Weighted clusters for the spin-1/2 Heisenberg model in a field on the diamond-decorated triangular lattice, J = (1, 1), h = 1.5

Spins 1/2 sit on the infinite triangular lattice with every bond replaced by a bonded pair of sites, each joined to both its ends. Its 2D cell has seven sites (A, B1 to B6), and B1(1,−1) is B1 shifted by (1,−1) cells. Each cell's 15 bonds form two symmetry classes:
class 1, J₁ = 1: A–B1, A–B1(1,−1), A–B2, A–B2(1,−1), A–B3, A–B3(−1,0), A–B4, A–B4(−1,0), A–B5, A–B5(0,1), A–B6, A–B6(0,1) (making a connected net)
class 2, J₂ = 1: B1–B2, B3–B4, B5–B6 (making dimers)
H = Σ J Sᵢ·Sⱼ − h Σ Sᶻᵢ counts each bond once, with h = 1.5 and ħ = 1. Bound the ground-state energy per site, e.

Bounds are rounded outwards (lower ones down, upper ones up), and the levels in the term-by-term sum down. Gaps and percentages come from the printed numbers.

Let c₁, c₂ be the means of ⟨S·S⟩ over each class and m(A), m(B) those of ⟨Sᶻ⟩ over each letter's sites. Then e = (12/7)c₁ + (3/7)c₂ − (3/14)m(A) − (9/7)m(B). Let each bond take the field 0.125 |J| from an A site and 0.5 |J| from a B site. One bond splits by its total Sᶻ, with levels −0.25 ± √(0.5² + 0.1875²), −0.0625, 0.5625 in class 1; −0.75, 0.25, −0.25, 0.75 in class 2. Term by term, e ≥ −(12/7) × 0.7841 − (3/7) × 0.75 = −1.6656.

Any state bounds e from above. These repeat a unit along the given cell vectors, perhaps with commuting or disjoint gates on top, so that interval arithmetic can evaluate them on the infinite lattice.
optimized unit | repeated by | e ≤
seven unentangled spins | (1,0) (0,1) | −0.8571
seven spins with 15 commuting gates exp(−iθSᶻSᶻ), one a bond, in local axes | (1,0) (0,1) | −0.9219
two 14-site clusters | (2,−4) (1,0) | −0.8971
one 14-site cluster joined by two 4-site gates | (1,0) (1,−2) | −0.9139

For Anderson's cluster bound, spread one cell's total couplings, 12 for c₁, 3 for c₂, −1.5 for m(A) and −9 for m(B), over the matching terms in a cluster, to make an operator W. Averaged over its symmetry copies, ⟨W⟩ = 7e in the ground state, so e ≥ λ/7 for its lowest eigenvalue λ. The weights can be tuned, and other terms added with weights that cancel over equivalent places, since neither changes that average. These are six of 46 clusters tried with tuned weights, each the best trade-off of bound and simplicity in its size range, except IV, picked as a weaker contrast:
I, B1 with its three neighbours and one further site: B1, A(−1,1), B2, A, B1(−1,1)
II, B1 with its three neighbours and three further sites: B1, A(−1,1), B2, A, B1(−1,1), B3(−1,1), B6(−1,1)
III, a class-1 bond with seven of its twelve neighbours: A, B1, B2, A(−1,1), B1(1,−1), B3, B6, B4, B5
IV, a class-1 hexagon with three of its 27 neighbours: A, B3, A(1,0), B1(1,0), A(0,1), B6(0,1), B4, B2(1,0), B5(0,1)
V, a class-1 bond with ten of its twelve neighbours: A, B1, B2, A(−1,1), B1(1,−1), B2(1,−1), B3, B6, B4, B5, B3(−1,0), B6(0,1)
VI, a triangle with its eleven neighbours: A, B1, B2, A(−1,1), B1(1,−1), B2(1,−1), B3(−1,0), B4(−1,0), B5(0,1), B6(0,1), B3, B4, B5, B6

The table has certified lower bounds on e, with the number of free weights in brackets. The gap is from a row's best bound to the best trial state's energy, relative to that energy's magnitude, 0.9219.
cluster | sites | bonds by class | equal weights | tuned weights | added pair terms | added three-site terms | gap | seconds
I | 5 | 5+1 | −1.0467 | −1.0181 (7) | −1.0181 (15) | −1.0181 (27) | 10% | 0.2
II | 7 | 7+1 | −1.0257 | −0.9839 (9) | −0.9838 (21) | −0.9838 (40) | 6.7% | 0.6
III | 9 | 9+3 | −1.0028 | −0.9611 (12) | −0.9610 (38) | −0.9610 (128) | 4.2% | 1
IV | 9 | 12+3 | −0.9921 | none free | none free | none free | 7.6% | 0.4
V | 12 | 12+4 | −0.9777 | −0.9388 (17) | −0.9388 (77) | not run | 1.8% | 3
VI | 14 | 14+6 | −0.9660 | −0.9286 (11) | −0.9286 (49) | not run | 0.73% | 12
On VI, tuned weights close 85% of the gap from −0.9660 and added pair terms none. The 7 sites of II beat the 9 of IV by 0.0083.

Number the sites of VI from 1 to 14. Each row's terms share its weight evenly.
for | terms | equal weight | mean in a ground state of that W | tuned weight
c₁ | 1–2, 1–3 | 12/7 | −0.247 | 2.95
c₁ | 1–5, 1–6 | 12/7 | −0.292 | 1.54
c₁ | 1–7, 1–8, 1–9, 1–10 | 24/7 | −0.292 | 3.06
c₁ | 1–11, 1–12, 1–13, 1–14 | 24/7 | −0.292 | 3.06
c₁ | 2–4, 3–4 | 12/7 | −0.487 | 1.39
c₂ | 2–3 | 0.5 | 0.250 | 0.91
c₂ | 5–6 | 0.5 | 0.250 | 0.42
c₂ | 7–8, 9–10 | 1 | 0.250 | 0.83
c₂ | 11–12, 13–14 | 1 | 0.250 | 0.84
m(A) | 1 | −0.75 | −0.416 | −0.75
m(A) | 4 | −0.75 | −0.259 | −0.75
m(B) | 2, 3 | −1.5 | 0.375 | −8.47
m(B) | 5, 6 | −1.5 | 0.492 | −0.13
m(B) | 7, 8, 9, 10 | −3 | 0.492 | −0.2
m(B) | 11, 12, 13, 14 | −3 | 0.492 | −0.2
Equal weights let c₁ be −0.487 on 2–4 but −0.247 on the equivalent 1–2. Tuning gives these two terms the weights 0.70 and 1.5, and both means become −0.292 in a mixture of the tuned W's lowest states. For total Sᶻ = 4, 5, 6, 7, W's lowest levels are −6.4865, −6.5001, −6.5031, −1.5000, and no other sector goes below the least of them. With these rounded weights, interval Cholesky factorization proves W ≥ −6.5032, so e ≥ −0.9291. The table's −0.9286 comes from a separate certificate, with the weights tuned to seven decimals.

The best lower bound is the table's entry for VI with tuned weights, whose certificate isn't printed. So −0.9286 ≤ e ≤ −0.9219, which is 0.0648 to 0.0715 below the unentangled state's −0.8571.
uncertified mean | optimum of cluster VI | best trial state | difference × coefficient in e
c₁ | −0.2917 | −0.2882 | 0.0060
c₂ | 0.2500 | 0.2500 | 0.0000
m(A) | −0.4167 | −0.4379 | 0.0045
m(B) | 0.4861 | 0.4891 | −0.0039
The last column adds up to 0.0066, which differs from cluster VI's gap of 0.0067 owing to rounding.

Retuning cluster V, without added terms, at other values of h gives these bounds, beside its uncertified means:
h | e ≥ | c₁ | c₂ | m(A) | m(B)
0 | −0.4272 | −0.17 | −0.33 | 0.02 | −0.02
0.5 | −0.5844 | −0.30 | 0.25 | −0.40 | 0.48
1 | −0.7616 | −0.30 | 0.25 | −0.41 | 0.48
2 | −1.1161 | −0.30 | 0.25 | −0.41 | 0.48
2.5 | −1.2935 | −0.30 | 0.25 | −0.41 | 0.48
3.5 | −1.6483 | −0.30 | 0.25 | −0.42 | 0.48
Used as a trial state at another h, the original ground state has energy e + (−(1/7)m(A) − (6/7)m(B))(h − 1.5), which can't be below that row's bound. Since e ≤ −0.9219, h = 3.5 gives (1/7)m(A) + (6/7)m(B) ≤ (−1.6483 + 0.9219)/(−2) ≤ 0.364 and h = 0.5 gives (1/7)m(A) + (6/7)m(B) ≥ (−0.5844 + 0.9219)/1 ≥ 0.337.